Density-matrix bounds for H₂CN and HOF at infinite separation

A is the methaniminyl radical (H₂CN). The model geometry is planar C2v, with these bond lengths in Å: C–N 1.24; each C–H 1.11. Angle: H1–C–H2 117°. H_A is its Coulomb Hamiltonian in the natural orbitals of a ²B₂ CASSCF(7,6)/cc-pVDZ solution (C2v labels), with 4 inner orbitals (3 a₁, 1 b₂) kept full. It is counted from the determinant with occupations |222100⟩, at −93.4287 hartree.
1 (a₁): on N; N 2s 79%, N 2p 15%
2 (a₁): σ(C–N); N 2p 57%, C 2p 29%
3 (b₁): π(C–N); N 2p 53%, C 2p 47%
4 (b₂): N 2p
5 (b₁): π*(C–N); C 2p 52%, N 2p 47%
6 (a₁): σ*(C–N); C 2p 28%, N 2p 27%, C 2s 24%

B is hypofluorous acid (HOF). The model geometry is Cs, with these bond lengths in Å: O–F 1.40; O–H 0.97. Angle: H–O–F 99°. H_B is its Coulomb Hamiltonian in the natural orbitals of a ¹A′ CASSCF(2,2)/def2-SVP solution (Cs labels), with 8 inner orbitals (6 a′, 2 a″) kept full. It is counted from the determinant with occupations |20⟩, at −174.5884 hartree.
7 (a′): σ(O–F); F 2p 56%, O 2p 42%
8 (a′): σ*(O–F); O 2p 51%, F 2p 38%

E is the lowest energy, in millihartree (mEh), of H = H_A + H_B with 9 electrons, in any spin and shared in any way between these fixed orbitals. This finite model is defined by its integrals in double precision, and its lower bounds say nothing about the continuum. Does a lower bound for the whole equal the sum of those for the parts?

Energy bounds are rounded outwards (lower ones down, upper ones up). The gaps and percentages that follow come from the printed numbers.

⟨H⟩ is linear in the one- and two-electron density matrices (the moments), so its minimum under conditions that every state obeys is a lower bound, here certified in interval arithmetic. The minimizing moments are called the optimum. With annihilators a, occupations n = a†a and their total N, ⟨Y†Y⟩ ≥ 0 for any linear combination Y of monomials aa (D), a†a† (Q) or a†a (G). For aaa (T1) or a†aa (T2), the three-electron terms cancel in ⟨Y†Y + YY†⟩ ≥ 0. T2′ is ⟨Y†Y + CC†⟩ ≥ 0, where C is of type a†aa and Y adds single annihilators to it.

With 7 electrons, A's lowest doublet has the leading weights |222100⟩ 0.947, |220120⟩ 0.028, |211111⟩ 0.0097, |221110⟩ 0.0074. With 2 electrons, B's lowest singlet has the leading weights |20⟩ 0.960, |02⟩ 0.040. H conserves N_A, the number of electrons on A, so each part can be bounded alone at each charge, by DQG from below and full CI from above.
N_A | charges | spins of the trial states | E_A in | E_B in | sum in
5 | H₂CN²⁺ + HOF²⁻ | 1/2, 0 | [1268.3, 1283.7] | [1391.5, 1391.6] | [2659.8, 2675.3]
6 | H₂CN⁺ + HOF⁻ | 0, 1/2 | [328.9, 340.0] | [301.5, 301.6] | [630.4, 641.6]
7 | H₂CN + HOF | 1/2, 0 | [−82.070, −70.795] | [−52.803, −52.802] | [−134.873, −123.597]
8 | H₂CN⁻ + HOF⁺ | 0, 1/2 | [65.1, 68.2] | [731.2, 731.3] | [796.3, 799.5]
9 | H₂CN²⁻ + HOF²⁺ | 1/2, 0 | [860.7, 862.5] | [2162.9, 2163.0] | [3023.6, 3025.5]
So −134.873 ≤ E ≤ −123.597, and this model's lowest split is H₂CN + HOF. T1 and T2′ on each part raise the lower bound to −123.884. The trial energy of H₂CN⁺ + HOF⁻ is 765.197 mEh higher. This transfer energy is not the real species', since the orbitals were optimized for H₂CN + HOF, and favour those charges. The correlation energy, −E, is thus 123.597 mEh.

Now bound all 8 orbitals together, with spin-averaged moments and only ⟨X(N − 9)⟩ = 0 for X = 1 or a†a. The integer cuts are ⟨(N_A − j)(N_A − j − 1)⟩ ≥ 0 for whole j, which hold since no integer lies between j and j + 1. Gaps are to the numerically exact trial energy, −123.597. The last four columns are rounded, uncertified moments of each optimum.
conditions | E ≥ | gap over correlation energy | seconds | ⟨N_A⟩ | its variance | ⟨H_A⟩ | ⟨H_B⟩
DQ | −1105 | 794% | 0.2 | 7.000 | −2.000 | −979.9 | −125.0
DQ, and variance ≥ 0 | −505 | 309% | 0.1 | 6.909 | 0.000 | −549.7 | 45.1
DQG | −135.09 | 9.3% | 0.4 | 7.000 | 0.000 | −82.4 | −52.7
DQG+T1 | −127.45 | 3.1% | 0.6 | 7.000 | 0.000 | −74.6 | −52.8
DQG, plus T1 and T2′ on each part | −123.953 | 0.29% | 1.0 | 7.000 | 0.000 | −71.2 | −52.8
DQG+T1+T2′ | −123.883 | 0.23% | 2.5 | 7.000 | 0.000 | −71.1 | −52.8
DQG and integer cuts | −135.09 | 9.3% | 0.3 | 7.000 | 0.000 | −82.4 | −52.7
DQG+T1+T2′ and integer cuts | −123.883 | 0.23% | 2.6 | 7.000 | 0.000 | −71.1 | −52.8

DQ allows a negative variance, which G forbids with Y = N_A − 7.000. Variance ≥ 0 alone brings 62% of G's gain. DQG on the whole is 0.217 mEh (0.18% of the correlation energy) below DQG on the parts. Its occupations are 1.99, 1.98, 1.91, 1.01, 0.09, 0.02, 1.92, 0.08, against 2.00, 1.98, 1.92, 1.00, 0.08, 0.02, 1.92, 0.08 in Ψ, the product of the two trial states, each averaged over its spin. The line through A's lower bounds at 7 and 8 electrons passes under those at every other charge, shown or not, so H_A ≥ −82.070 + 147.170(N_A − 7). At ⟨N_A⟩ − 7 = −0.0002 that asks for −82.1, and the optimum's −82.4 breaks it.

The DQ optimum violates G within one part, for example on orbitals 1 [A: on N], 3 [A: π(C–N)] and 5 [A: π*(C–N)]. Take Y₁ = a†₁↑a₃↑ and Y₂ = a†₁↑a₅↑.
rounded mean of | Ψ | DQ
Y₁†Y₁ = (1−n₁↑)n₃↑ = n₃↑ − n₁↑n₃↑ | 0.002 | −0.006
Y₂†Y₂ = (1−n₁↑)n₅↑ = n₅↑ − n₁↑n₅↑ | 0.002 | −0.033
Y₁†Y₂ = (1 − n₁↑)a†₃↑a₅↑ | 0.000 | 0.295
The last column's −0.033 for Y₂ is already impossible, and the cross term makes it worse. For Y = Y₁ − Y₂, ⟨Y†Y⟩ = −0.006 − 0.033 − 2×0.295 = −0.629, against 0.004 in Ψ. Adding this 2×2 block gives E ≥ −1101, closing 0.4% of the gap.

The DQG optimum violates T1 within one part, for example on orbitals 3 [A: π(C–N)], 4 [A: N 2p] and 5 [A: π*(C–N)]. Take Y₁ = a₅↓a₅↑a₄↑ and Y₂ = a₅↑a₄↓a₃↑ (braces are anticommutators).
rounded mean of | Ψ | DQG
{Y₁†, Y₁} = n₄↑n₅↑n₅↓ + (1−n₄↑)(1−n₅↑)(1−n₅↓) = 1 − n₄↑ − n₅↑ − n₅↓ + n₄↑n₅↑ + n₄↑n₅↓ + n₅↑n₅↓ | 0.491 | 0.489
{Y₂†, Y₂} = n₃↑n₄↓n₅↑ + (1−n₃↑)(1−n₄↓)(1−n₅↑) | 0.006 | 0.002
{Y₁†, Y₂} = −[n₅↑ + (1−n₅↑)]a†₄↑a†₅↓a₄↓a₃↑ = −a†₄↑a†₅↓a₄↓a₃↑ | 0.041 | 0.064
In the last column the cross term's size exceeds the Cauchy–Schwarz limit √(0.489×0.002) = 0.031. For Y = Y₁ − 5Y₂, ⟨Y†Y + YY†⟩ = 0.489 + 25×0.002 − 10×0.064 = −0.101, against 0.231 in Ψ. Adding this 2×2 block gives E ≥ −134.42, closing 5.8% of the gap.

The DQG optimum violates T2 within one part, for example on orbitals 3 [A: π(C–N)], 4 [A: N 2p] and 5 [A: π*(C–N)]. Take Y₁ = a†₄↓a₃↓a₃↑ and Y₂ = a†₄↑a₅↑a₃↑.
rounded mean of | Ψ | DQG
{Y₁†, Y₁} = n₃↑n₃↓(1−n₄↓) + (1−n₃↑)(1−n₃↓)n₄↓ = n₄↓ + n₃↑n₃↓ − n₃↑n₄↓ − n₃↓n₄↓ | 0.491 | 0.493
{Y₂†, Y₂} = n₃↑(1−n₄↑)n₅↑ + (1−n₃↑)n₄↑(1−n₅↑) | 0.006 | 0.002
{Y₁†, Y₂} = [n₃↑ + (1−n₃↑)]a†₃↓a†₄↑a₅↑a₄↓ = a†₃↓a†₄↑a₅↑a₄↓ | −0.041 | −0.064
In the last column the cross term's size exceeds the Cauchy–Schwarz limit √(0.493×0.002) = 0.031. For Y = Y₁ + 6Y₂, ⟨Y†Y + YY†⟩ = 0.493 + 36×0.002 − 12×0.064 = −0.203, against 0.215 in Ψ. Adding this 2×2 block gives E ≥ −134.58, closing 4.4% of the gap.

The DQG optimum violates T1 across the two parts, for example on orbitals 3 [A: π(C–N)], 7 [B: σ(O–F)] and 8 [B: σ*(O–F)]. For Y = a₈↑a₇↑a₃↑, {Y†, Y} = n₃↑n₇↑n₈↑ + (1−n₃↑)(1−n₇↑)(1−n₈↑) = 1 − n₃↑ − n₇↑ − n₈↑ + n₃↑n₇↑ + n₃↑n₈↑ + n₇↑n₈↑ has the rounded mean 0.0000 in Ψ, but −0.0012 in that optimum. Adding this inequality gives E ≥ −135.04, closing 0.4% of the gap.